A two-electron GaAs quantum dot in a magnetic field

Two electrons move in a continuous plane with ħω₀ = 5 meV of parabolic confinement and a perpendicular field of 4 T. GaAs is modelled by one band with m* = 0.067, dielectric constant 12.4 and |g*| = 0.44, taking 1 hartree = 27211.4 meV and μ_B = 0.057884 meV/T as exact. Is the ground state a singlet or a triplet?

Bounds on ε, on energies and on the fields at which levels change order are rounded outwards (lower ones down, upper ones up). Percentages come from the printed bounds.

In meV, ½ħω_c = 0.057884 × 4/0.067 = 3.45576, ħω = √(5² + 3.45576²) = 6.07802, and the effective hartree is 27211.4 × 0.067/12.4² = 11.8572. So the relative motion is p² + r²/4 + λ/r with λ = √(11.8572/6.07802) = 1.39672. If λ/r raises its lowest level of angular momentum m by ε, the energy is 6.07802(2 + m + ε) − 3.45576m, less 0.44 × 0.057884 × 4 = 0.10188 for the triplets of odd m. Only m ≥ 0 can win.

In the free state, Bazley gives ε ≥ min(λ/⟨r⟩, 2), and first order ε ≤ λ⟨r⟩/(2m + 1). The tangent 1/r ≥ 3/2a − r²/2a³ leaves an oscillator.
m | ⟨r⟩ | Bazley | a | tangent | first order
0 | √(π/2) | 1.114 | 1.7 | 1.2324 + 1(√0.4314 − 1), so 0.889 | 1.751
1 | (3/2)√(π/2) | 0.742 | 2.2 | 0.9523 + 2(√0.7377 − 1), so 0.670 | 0.876
2 | (15/8)√(π/2) | 0.594 | 2.6 | 0.8058 + 3(√0.8411 − 1), so 0.557 | 0.657

Now let f be that state times n powers of r. Rayleigh–Ritz gives upper bounds, and the inner projection λ/r ≥ λ|g⟩⟨g|r|g⟩⁻¹⟨g|, on the functions g = (free Hamiltonian − energy)f, gives lower ones.
m | at λ = 0 | simple bounds | n = 8
0 | 12.156 | [18.926, 22.799] | [20.09849, 20.09850]
1 | 14.676 | [19.186, 20.001] | [19.64982, 19.64983]
2 | 17.401 | [21.010, 21.394] | [21.26558, 21.26559]
The tangent at a = 2.9 puts m = 3 above 22.877 even with the Zeeman term, and rises by about 2.3 for each further m. So the ground state is the m = 1 triplet, with the m = 0 singlet 0.44866 to 0.44868 meV higher. Of the listed m, the simple bounds would leave m = 0 and 1 open.

The first five m have these energies at other fields, where a higher m may lie lower.
B (T) | ħω | λ | m = 0 | m = 1 | m = 2 | m = 3 | m = 4
0 | √(25 + 0²) = 5.000 | 1.540 | [17.049, 17.050] | [19.482, 19.483] | [23.494, 23.495] | [27.952, 27.953] | [32.600, 32.601]
1 | √(25 + 0.8639²) = 5.074 | 1.529 | [17.261, 17.262] | [18.850, 18.851] | [22.089, 22.090] | [25.728, 25.729] | [29.608, 29.609]
2 | √(25 + 1.728²) = 5.290 | 1.497 | [17.877, 17.878] | [18.710, 18.711] | [21.302, 21.303] | [24.254, 24.255] | [27.505, 27.506]
6 | √(25 + 5.184²) = 7.202 | 1.283 | [23.207, 23.208] | [21.711, 21.712] | [22.658, 22.659] | [23.862, 23.863] | [25.606, 25.607]
8 | √(25 + 6.9115²) = 8.5305 | 1.179 | [26.807, 26.808] | [24.426, 24.427] | [24.899, 24.900] | [25.589, 25.590] | [26.945, 26.946]
12 | √(25 + 10.37²) = 11.51 | 1.015 | [34.670, 34.671] | [30.820, 30.821] | [30.669, 30.670] | [30.654, 30.655] | [31.556, 31.557]

These selected pairs of levels provably change order:
m | n | between (T) | width/upper end | time
0 and 1 | 2 | 3.229 and 3.291 | 1.9% | 0.34 s
0 and 1 | 3 | 3.2496 and 3.2509 | 0.040% | 0.29 s
0 and 1 | 4 | 3.24986 and 3.24992 | 0.0018% | 0.33 s
0 and 1 | 6 | 3.24987 and 3.24988 | 0.00031% | 0.30 s
1 and 3 | 8 | 11.38689 and 11.38690 | 8.8×10⁻⁵% | 0.25 s
1 and 2 | 8 | 10.83207 and 10.83208 | 9.2×10⁻⁵% | 0.27 s